Exact dimer ground states of the spin-(1, 1, 2) diamond chain

Each cell n ∈ ℤ has spins aₙ, bₙ and cₙ of lengths 1, 1 and 2 (ħ = 1), in that order. With Tₙ = aₙ + bₙ,

H = D + λV, D = Σₙ 0.5 Tₙ², V = Σₙ [cₙ·Tₙ₊₁ + cₙ·Tₙ].

Singlets on these dimers have energy 0. Bracket the range −λ₋ ≤ λ ≤ λ₊ in which no state is lower.

If C is a spin, or a sum of spins, outside a dimer of total spin T, and has length at most ℓ, then −r T²/2 ≤ C·T ≤ ℓ T²/2, with r = 1 for ℓ = ½ and ℓ + 1 otherwise, the triplet being the worst case. H ≥ 0 as long as each dimer's term in D pays for its terms in λV.

For λ > 0, the terms of V, grouped by dimer, obey (cₙ₋₁ + cₙ)·Tₙ ≥ −5 Tₙ²/2, so λ₊ ≥ 1/5.

Any state with ⟨λV⟩ < 0 wins once |λ| > ⟨D⟩/|⟨V⟩|. Trial states that gained little or nothing are left out. As a product state that repeats every two cells, couple a₁ with b₁ to a singlet, so that ⟨a₁·b₁⟩ = −2; couple c₁ with a₂ to total spin 1, pointing up, so that ⟨c₁·a₂⟩ = −3, ⟨cᶻ₁⟩ = 3/2 and ⟨aᶻ₂⟩ = −1/2; likewise c₂ with b₂, pointing up. Per cell this has ⟨D⟩ = 9/8 and ⟨V⟩ = −15/4, so λ₊ ≤ 3/10 ≈ 0.3000. The best state of a finite run, with singlets and unpolarized lone spins elsewhere, gives λ₊ ≤ 1/5 on c₁…c₂ (total spin 3). So λ₊ = 1/5 exactly. The upper bound comes from the finite run c₁…c₂, by a separate certificate that is not printed.

For λ < 0, the terms of −V, grouped by dimer, obey −(cₙ₋₁ + cₙ)·Tₙ ≥ −4 Tₙ²/2, so λ₋ ≥ 1/4.

As a product state that repeats every cell, point a₁, b₁, c₁ up. Per cell this has ⟨D⟩ = 3 and ⟨V⟩ = 8, so λ₋ ≤ 3/8 ≈ 0.3750. Finite runs give λ₋ ≤ 1/4 on c₁…c₂ (total spin 5). So λ₋ = 1/4 exactly. The upper bound comes from the finite run c₁…c₂, by a separate certificate that is not printed.